Bounds from closed walks for the mass-imbalanced Hubbard model on the square lattice with flux π at n = 1

Spin-½ electrons move on an infinite two-dimensional lattice with sites A and B in each cell. Each cell's bonds, with the far end's cell offset in brackets, are of two types:
  α: A–B, B–A(1,0), with t↑ = 1, t↓ = 0.8
  β: A–A(0,1), with t↑ = 1, t↓ = 0.8; B–B(0,1), with t↑ = −1, t↓ = −0.8
Each site has four bonds.

  H = Σ_bonds [−t↑ T↑_ij − t↓ T↓_ij] + Σ_sites U d_i,

with T↑_ij = c†_i↑ c_j↑ + h.c., T↓_ij = c†_i↓ c_j↓ + h.c., n_i = n_i↑ + n_i↓ and d_i = n_i↑ n_i↓. Here U = 8. There is n = 1 electron per site, with any magnetization, and e is the ground-state energy per site. What do closed walks prove about e and ⟨d⟩?

Bounds are rounded outwards (lower ones down, upper ones up). Gaps come from the printed bounds, as does the percentage after “at least”, which is rounded down.

The Langer–Mattis bound. The lattice is bipartite, so averaging over particle–hole conjugation makes every ⟨n_iσ⟩ = ½. Then b_iσ = (2n_i,−σ − 1)c_iσ has {b, b†} = 1 and ⟨{c, b†}⟩ = 0, so c and b obey Pauli's principle as two orbitals would. Since d = (c†b + b†c)/4 + n_σ/2, H is quadratic in them apart from U/4 per site, and a level ε of the spin-up hopping matrix gives the block [[ε, 10/9], [10/9, 0]] for spin up and 0.8 times that for spin down, with U shared in the ratio of the hoppings. Filling the negative levels gives
  e ≥ 2 − avg √(0.81ε² + 4),
where avg is the mean over that matrix's spectrum. The Fermi sea of the mean hopping in a staggered magnetic field ±Δ has ⟨d_i⟩ = ¼ − m_i², m_i being its staggered shift of ⟨n_i↑⟩. With |U|m² ≥ 2Δm − Δ²/|U|,
  e ≤ 2 + Δ²/8 − avg √(0.81ε² + Δ²).

At wave vector k the levels solve ε² − 4 − 2 cos k₁ − 2 cos 2k₂ = 0. Let w count the walks of j steps to each site, weighted by the product of their t. Then Σw², averaged over the start, is M_2j = avg ε^2j.
  From A (and likewise B), by j:
    1: 1 on B(−1,0), A(0,−1), B, A(0,1). Σw² = 4.
    2: 4 on A; 1 on A(−1,0), A(0,−2), A(0,2), A(1,0). Σw² = 20.
    3: 5 on B(−1,0), A(0,−1), B, A(0,1); 1 on B(−2,0), B(−1,−2), A(−1,−1), A(−1,1), B(−1,2), A(0,−3), B(0,−2), B(0,2), A(0,3), A(1,−1), B(1,0), A(1,1). Σw² = 112.
    4: 20 on A; 8 on A(−1,0), A(0,−2), A(0,2), A(1,0); 2 on A(−1,−2), A(−1,2), A(1,−2), A(1,2); 1 on A(−2,0), A(0,−4), A(0,4), A(2,0). Σw² = 676.
    5: 28 on 4 sites; 10 on 8 sites; 9 on 4 sites; 2 on 8 sites; 1 on 12 sites. Σw² = 4304.
    6: 112 on A; 57 on 4 sites; 24 on 4 sites; 12 on 4 sites; 3 on 8 sites; 1 on 4 sites. Σw² = 28496.
So M_2 = 4, M_4 = 20, M_6 = 112, M_8 = 676, M_10 = 4304 and M_12 = 28496.

In x = ε², the square root has negative even derivatives and positive odd ones. So Gauss's quadrature overestimates its mean, and Radau's, with an extra node at x = 0, underestimates it.
  One Gauss node, at M_2: e ≥ 2 − √(0.81 × 4 + 4) ≥ −0.6908.
  One Radau node, at M_4/M_2 = 5 with weight M_2²/M_4 = 0.8, and Δ = 3.6: 2 + 1.62 − (0.2) × 3.6 − (0.8)√(0.81 × 5 + 12.96) gives e ≤ −0.3994.
More nodes are zeros of the orthogonal polynomials P_(j+1) = εP_j − a_j P_(j−1), with a_j = 4, 1, 3, 5/3, 7/3, 57/35. Each sum is of weight × square root, and its bound is certified from unrounded values.
  Gauss, to M_6: x² − 8x + 12 = 0 at 2.00000 and 6.00000; 0.50000 × 2.37065 + 0.50000 × 2.97658 ≈ 2.67362, so e ≥ −0.6737.
  Radau, to M_8, Δ = 3.6: 3x² − 29x + 61 = 0 at 3.09328 and 6.57338; 0.08197 × 3.60000 + 0.58463 × 3.93263 + 0.33340 × 4.27603 ≈ 4.01985, so e ≤ −0.3998.
  Gauss, to M_10: x³ − 12x² + 39x − 28 = 0 at 1.00000, 4.00000 and 7.00000; 0.22222 × 2.19317 + 0.55556 × 2.69072 + 0.22222 × 3.10966 ≈ 2.67325, so e ≥ −0.6733.
  Radau, to M_12, Δ = 3.6: 35x³ − 477x² + 1916x − 2139 = 0 at 1.86049, 4.55231 and 7.21576; 0.04441 × 3.60000 + 0.29949 × 3.80355 + 0.48488 × 4.08012 + 0.17122 × 4.33645 ≈ 4.01986, so e ≤ −0.3998.
Walks of 16, 24 or 32 steps give −0.6733 ≤ e ≤ −0.3998, in <0.1 s. By Radau's rule the lower formula is at most −0.6732.

Anderson's bound instead spreads one cell of H − μN over equivalent terms of an operator h on the sites A00 B00 A01 B01 B02 A11, numbered from 1, and takes its lowest level over all particle numbers. Symmetries may change signs of c, so within a type a hopping on a bond of opposite t counts with a minus sign. Sites are named by position, so B10 is site B of cell (1,0). The best weights, at μ = 4, round to
  h = −0.07 T↓_12 − 0.83 T↓_34 − 0.7 T↓_46 − 0.07 T↓_13 + 0.83 T↓_24 + 0.7 T↓_45 − 0.07 T↑_12 − 1.03 T↑_34 − 0.9 T↑_46 − 0.07 T↑_13 + 1.03 T↑_24 + 0.9 T↑_45 − 0.07 d_1 + 1.32 d_2 + 1.32 d_3 + 13.15 d_4 + 0.14 d_5 + 0.14 d_6 + 0.03 n_1 − 0.66 n_2 − 0.66 n_3 − 6.57 n_4 − 0.07 n_5 − 0.07 n_6.
With 0, 1, 2, … electrons the lowest levels are about 0.00, −7.13, −8.52, −9.07, −9.26, −9.314, −9.322, −9.324, −9.27, −9.07, −8.53, −7.14, 0.00. The proved minimum gives e ≥ [−9.3240 + 4 × 2]/2 = −0.6620. A separate certificate, not shown, has less rounded coefficients, and its own minimum over all particle numbers gives −0.6609.
Below, U varies, and the best bounds' gap is relative to |upper bound|.
U | Langer–Mattis | cluster | upper bound | gap
2 | −1.3056 | −1.3682 | −1.2237 | 6.7%
4 | −1.0166 | −1.0591 | −0.7680 | 32%
8 | −0.6733 | −0.6609 | −0.3998 | 65%
16 | −0.3825 | −0.3208 | −0.2018 | 59%
32 | −0.1995 | −0.1458 | −0.1011 | 44%
The cluster is better at U = 8, 16 and 32. At large U the two formulas tend to −6.48/|U| and −3.24/|U|.

At U = 8, a matrix-product state of bond dimension 120 on independent strips improves the upper bound to −0.4256, so at least 9% of the gap between the two 32-step bounds lies on the upper side. Thus −0.6609 ≤ e ≤ −0.4256. The lower bound comes from the separate certificate for the cluster. Since e is concave in U with slope ⟨d⟩, the chord to U = 16 gives ⟨d⟩ ≥ (−0.3208 + 0.4256)/8 ≥ 0.013, and that to U = 2 gives ⟨d⟩ ≤ (−0.4256 + 1.3056)/6 ≤ 0.147. Uncertified, the lower formula's slope is 0.060, and the best trial state has 0.053.